Beyond T2 with three-electron density matrices: As₂ at 2.5 Å, (10e, 8o)

The bond is stretched from 2.09 to 2.5 Å. H is the Coulomb Hamiltonian of 10 electrons in the 8 natural orbitals of a ¹Ag CASSCF/cc-pVDZ solution, with 28 inner orbitals (7 ag, 1 b₁g, 3 b₂g, 3 b₃g, 1 au, 7 b₁u, 3 b₂u, 3 b₃u) kept full. This finite model is defined by its integrals in double precision, and its lower bounds say nothing about the continuum.

Orbitals (D2h labels; main atomic weights):
1 (ag): mainly s (σ); As 4s 99%
2 (b₁u): mainly s (σ); As 4s 89%, As 4p 11%
3 (ag): σ; As 4p 99%
4 (b₂u), 5 (b₃u): π; As 4p 100%
6 (b₂g), 7 (b₃g): π*; As 4p 100%
8 (b₁u): σ*; As 4p 87%, As 4s 10%

The determinant Φ with occupations |22222000⟩ lies at −4468.2690 hartree. E is H's lowest singlet eigenvalue, in millihartree (mEh) from there, and −E will be called the correlation energy. How much of the gap that the two-electron conditions leave do the four three-electron conditions close, and which of them matter?

Energy bounds are rounded outwards (lower ones down, upper ones up). The gaps and percentages that follow come from the printed numbers, except the last sentence's shares, which are rounded to add up to 100%.

⟨H⟩ is linear in the one- and two-electron density matrices (the moments), so its minimum under conditions that every state obeys is a lower bound, here certified in interval arithmetic. The minimizing moments are called the optimum. With annihilators a, occupations n = a†a and their total N, ⟨B†B⟩ ≥ 0 for any linear combination B of monomials aa (D), a†a† (Q) or a†a (G). For aaa (T1) or a†aa (T2), the three-electron terms cancel in ⟨B†B + BB†⟩ ≥ 0. The moments are spin-invariant, and obey the sum rules ⟨X(N − 10)⟩ = ⟨XS_z⟩ = 0 for X = 1 or a†a.

Full CI (176 ¹Ag functions) gives a state Ψ with the leading weights |22222000⟩ 0.744, |22220200⟩ 0.063, |22202020⟩ 0.063, |22211110⟩ 0.054, |22121101⟩ 0.015, |22112011⟩ 0.015. Ψ proves E ≤ −142.591 and is numerically exact, so a lower bound's gap to that is its own slack. With two-electron moments alone:
conditions | E ≥ | gap | gap over −E | seconds
DQG | −154.28 | 11.689 | 8.2% | 0.2
DQG+T1 | −151.79 | 9.199 | 6.5% | 0.4
DQG+T1+T2 | −144.65 | 2.059 | 1.4% | 1.4

T1 and T2 each ask only that a sum of two squares be positive. With three-electron moments as further unknowns, each square can be held positive alone: ⟨B†B⟩ ≥ 0 for B of type aaa (D3) and a†a†a† (Q3), which add up to T1, and a†aa (E3) and a†a†a (F3), which add up to T2. The sum rules, now also with X = a†a†aa, tie the 120 electron triples to the 45 pairs. The unknowns grow from 202 to 2,326, and the new conditions are matrices of these sizes, by spatial symmetry.
operators | ag | b₁g | b₂g | b₃g | au | b₁u | b₂u | b₃u
D3, Q3, spin 1/2 | 26 | 16 | 21 | 21 | 16 | 26 | 21 | 21
D3, Q3, spin 3/2 | 6 | 8 | 7 | 7 | 8 | 6 | 7 | 7
E3, F3, spin 1/2 | 80 | 48 | 64 | 64 | 48 | 80 | 64 | 64
E3, F3, spin 3/2 | 32 | 24 | 28 | 28 | 24 | 32 | 28 | 28

Each line below adds some of them to DQG+T1+T2. An eigenvalue is the least value of a condition's mean square over B with coefficients of norm 1, and the last column has those below −10⁻⁵ of the conditions left out, at the optimum found. That optimum is uncertified. Its three-electron moments do not enter ⟨H⟩ and need not be unique, so one violated inequality can sometimes be mended at no cost, even where the whole condition cannot.
added | E ≥ | gap over −E | share of the DQG+T1+T2 gap closed | seconds | eigenvalues
D3 and Q3 | −144.65 | 1.4% | 0% | 14 | E3 −0.017, F3 −0.018
E3 | −143.585 | 0.70% | 52% | 14 | Q3 −0.0023, F3 −0.0034
F3 | −142.997 | 0.28% | 80% | 21 | D3 −0.00026, Q3 −0.00019, E3 −0.0012
E3 and F3 | −142.908 | 0.22% | 85% | 21 | Q3 −0.00019
all four | −142.898 | 0.22% | 85% | 23 | –

With D3 and Q3, the optimum violates F3, for example on orbitals 4, 5 [π] and 6, 7 [π*]. Take B₁ = a†₆↑a†₇↑a₅↓ and B₂ = a†₄↑a†₆↑a₆↓.
rounded mean of | Ψ | optimum
B₁†B₁ = n₅↓(1−n₆↑)(1−n₇↑) = n₅↓ − n₅↓n₆↑ − n₅↓n₇↑ + n₅↓n₆↑n₇↑ | 0.7636 | 0.7519
B₂†B₂ = (1−n₄↑)(1−n₆↑)n₆↓ | 0.0165 | 0.0169
B₁†B₂ = −(1−n₆↑)a†₄↑a†₅↓a₇↑a₆↓ | −0.1073 | −0.1155
In the last column the cross term's size exceeds the Cauchy–Schwarz limit √(0.7519×0.0169) = 0.1127. For B = B₁ + 6B₂, ⟨B†B⟩ = 0.7519 + 36×0.0169 − 12×0.1155 = −0.0257, against 0.0700 in Ψ. T2 lets this pass, because the optimum's ⟨BB†⟩ is about 0.74, which makes up for it. Imposing this 2×2 block alone gains next to nothing.

With E3, the optimum violates F3, for example on orbitals 2 [mainly s (σ)], 3 [σ] and 5 [π]. Take B₁ = a†₂↑a†₅↑a₃↓ and B₂ = a†₂↑a†₃↑a₅↓.
rounded mean of | Ψ | optimum
B₁†B₁ = (1−n₂↑)n₃↓(1−n₅↑) = n₃↓ − n₂↑n₃↓ − n₃↓n₅↑ + n₂↑n₃↓n₅↑ | 0.0003 | 0.0004
B₂†B₂ = (1−n₂↑)(1−n₃↑)n₅↓ | 0.0001 | 0.0001
B₁†B₂ = −(1−n₂↑)a†₃↑a†₃↓a₅↓a₅↑ | −0.0001 | 0.0008
In the last column the cross term's size exceeds the Cauchy–Schwarz limit √(0.0004×0.0001) = 0.0002. For B = B₁ − B₂, ⟨B†B⟩ = 0.0004 + 0.0001 − 2×0.0008 = −0.0011, against 0.0006 in Ψ. T2 lets this pass, because the optimum's ⟨BB†⟩ is about 0.14, which makes up for it. Imposing this 2×2 block alone gains next to nothing.

The optima can be compared with Ψ. In this selection, n with no arrow counts both spins, and S is an orbital's spin.
rounded mean of | Ψ | all four | DQG+T1+T2 | DQG
n₁ | 1.995 | 1.995 | 1.994 | 1.989
n₂ | 1.989 | 1.989 | 1.989 | 1.984
n₃ | 1.931 | 1.930 | 1.928 | 1.917
n₄, n₅ | 1.756 | 1.755 | 1.752 | 1.760
n₆, n₇ | 0.249 | 0.250 | 0.254 | 0.254
n₈ | 0.074 | 0.075 | 0.077 | 0.081
a†₇↑a†₇↓a₄↓a₄↑ | −0.259 | −0.260 | −0.259 | −0.261
a†₈↑a†₈↓a₃↓a₃↑ | −0.114 | −0.115 | −0.116 | −0.133
a†₆↑a†₆↓a₂↓a₂↑ | −0.039 | −0.039 | −0.040 | −0.048
S₄·S₅ | −0.042 | −0.042 | −0.046 | −0.044
S₃·S₈ | −0.017 | −0.017 | −0.016 | −0.024

So −142.898 ≤ E ≤ −142.591. The three-electron conditions divide the gap by about 2.059/0.307 = 6.7, for 16 times the run time. What is left is the sum of the certificate's squares in Ψ. In the one found, before rounding, F3 holds 82%, E3 holds 13% and Q3 holds 5%.